Three lower bounds compared for a quadratic potential with a 1/r⁴ core in three dimensions

(a) A particle in three dimensions has H = −∇² + V with V = r²/2 + 2/r⁴ (ħ²/2m = 1). E₀ is its lowest energy with angular momentum ℓ = 3. Bound E₀ by a solvable potential, by a factorization and by Temple's inequality.
(b) As in (a), with V = r²/2 + 9/r⁴.

Bounds are rounded outwards (lower ones down, upper ones up), and energy variances are rounded up. Gaps, percentages and ratios of misses come from the rounded numbers as printed.

(a) Writing ψ = r³Yf(r), with Y a spherical harmonic, makes f a radial function in 9 dimensions, with ∇²f = f″ + 8f′/r and weight r⁸.

The Kratzer potential V₀ = 18/r² − 28/r has levels eₙ = −196/(n + 6)². Since
  r⁴(V − V₀ − 183/16) = r⁶/2 − 183r⁴/16 + 28r³ − 18r² + 2 = (r − 2/3)²[(r − 7/3)²(r²/2 + 3r + 421/2628) + (405/1168)(r − 262/81)²] + 25r²/324 + 17r/243 ≥ 0
min–max gives E₀ ≥ −49/9 + 183/16 = 863/144.

For real W(r), integrating ‖f′ + Wf‖² by parts gives H = A†A + U, with A = d/dr + W and U = V + div W − W², where div W = W′ + 8W/r (it is enough to treat f that vanish near r = 0). As A†A ≥ 0, E₀ ≥ inf U, and a number lies under U if the difference can be written with no negative term. With W = ar, U = (1/2 − a²)r² + 9a + 2/r⁴, and inf U is largest near a = 0.697. For W = 7r/10,
  div W = 63/10 and W² = 49r²/100
  U = r²/100 + 63/10 + 2/r⁴
  r⁴(U − 32/5) = r⁶/100 − r⁴/10 + 2 = (r² − 7)²(r²/100 + 1/25) + 7r²/100 + 1/25 ≥ 0
so E₀ ≥ 32/5 = 6.4.

Let E₁ be the next level in this sector. The isotonic potential V₀ = 49r²/100 + 71/(100r²) has levels eₙ = (7/10)(4n + 46/5). Since
  r⁴(V − V₀ + 1/50) = r⁶/100 + r⁴/50 − 71r²/100 + 2 = (1/100)r²(r² − 5)² + (3/25)(r² − 4)² + 2/25 ≥ 0
min–max gives E₁ ≥ 231/25 − 1/50 = 461/50 > 46/5. If E₁ ≥ ρ, then (H − E₀)(H − ρ) ≥ 0, so a state of mean energy η < ρ and variance σ² gives Temple's bounds η − σ²/(ρ − η) ≤ E₀ ≤ η.

For f = φ = √r·e^(−3r²/8), (H − 15/2)f = (−r²/16 − 15/(4r²) + 2/r⁴)φ. Averaging over the normalized φ², ⟨rⁿ⁺²⟩/⟨rⁿ⟩ = 2(n + 10)/3, so ⟨1/r⁸⟩ = 27/2048, ⟨1/r⁶⟩ = 9/512, ⟨1/r⁴⟩ = 3/64, ⟨1/r²⟩ = 3/16, ⟨r²⟩ = 20/3 and ⟨r⁴⟩ = 160/3. Then
  (f, (H − 15/2)f) = ⟨−r²/16 − 15/(4r²) + 2/r⁴⟩ = −5/12 − 45/64 + 3/32 = −197/192
  ‖(H − 15/2)f‖² = ⟨r⁴/256 + 15/32 − 1/(4r²) + 225/(16r⁴) − 15/r⁶ + 4/r⁸⟩ = 5/24 + 15/32 − 3/64 + 675/1024 − 135/512 + 27/512 = 3313/3072
so η = 15/2 − 197/192 = 1243/192 and σ² = 3313/3072 − (197/192)² = 947/36864. Thus E₀ ≥ 1243/192 − (947/36864)/(46/5 − 1243/192) > 6.4645.

So 6.4645 ≤ E₀ ≤ 6.4740, a gap of 0.19% of the height above the bottom of the well (4.97). Numerically (uncertified) E₀ ≈ 6.47067. On the same scale the lower bounds 5.9930, 6.4000 and 6.4645 miss it by 9.6%, 1.4% and 0.12%, and the upper by 0.067%. Here Temple's inequality comes 0.07067/0.00617 ≈ 11 times closer than the factorization.

(b) The Kratzer potential V₀ = 645/(16r²) − 93/(2r) has levels eₙ = −8649/(4n + 31)². Since
  r⁴(V − V₀ − 232/15) = r⁶/2 − 232r⁴/15 + 93r³/2 − 645r²/16 + 9 = (r − 1)²[r(r − 13/5)²(r/2 + 18/5) + (103/75)(r − 5/2)² + 73r/750 + 49/240] + r/120 + 17/80 ≥ 0
min–max gives E₀ ≥ −9 + 232/15 = 97/15.

With W = ar, U = (1/2 − a²)r² + 9a + 9/r⁴, and inf U is largest near a = 0.665. For W = 2r/3,
  div W = 6 and W² = 4r²/9
  U = r²/18 + 6 + 9/r⁴
  r⁴(U − 59/9) = r⁶/18 − 5r⁴/9 + 9 = (r² − 20/3)²(r²/18 + 5/27) + 187/243 ≥ 0
so E₀ ≥ 59/9 > 6.5555.

The isotonic potential V₀ = 49r²/100 + 74/(25r²) has levels eₙ = (7/10)(4n + 49/5). Since
  r⁴(V − V₀ + 1/4) = r⁶/100 + r⁴/4 − 74r²/25 + 9 = (r² − 5)²(r²/100 + 7/20) + 29r²/100 + 1/4 ≥ 0
min–max gives E₁ ≥ 483/50 − 1/4 = 941/100 > 28/3.

For f = φ = r e^(−3r²/8), (H − 33/4)f = (−r²/16 − 8/r² + 9/r⁴)φ. Averaging over the normalized φ², ⟨rⁿ⁺²⟩/⟨rⁿ⟩ = 2(n + 11)/3, so ⟨1/r⁸⟩ = 3/560, ⟨1/r⁶⟩ = 3/280, ⟨1/r⁴⟩ = 1/28, ⟨1/r²⟩ = 1/6, ⟨r²⟩ = 22/3 and ⟨r⁴⟩ = 572/9. Then
  (f, (H − 33/4)f) = ⟨−r²/16 − 8/r² + 9/r⁴⟩ = −11/24 − 4/3 + 9/28 = −247/168
  ‖(H − 33/4)f‖² = ⟨r⁴/256 + 1 − 9/(8r²) + 64/r⁴ − 144/r⁶ + 81/r⁸⟩ = 143/576 + 1 − 3/16 + 16/7 − 54/35 + 243/560 = 45109/20160
so η = 33/4 − 247/168 = 1139/168 and σ² = 45109/20160 − (247/168)² < 0.076. Thus E₀ ≥ 1139/168 − 0.076/(28/3 − 1139/168) > 6.7499.

So 6.7499 ≤ E₀ ≤ 6.7798, a gap of 0.70% of the height above the bottom of the well (4.30). Numerically (uncertified) E₀ ≈ 6.77392. On the same scale the lower bounds 6.4666, 6.5555 and 6.7499 miss it by 7.1%, 5.1% and 0.56%, and the upper by 0.14%. Here Temple's inequality comes 0.21842/0.02402 ≈ 9.1 times closer than the factorization.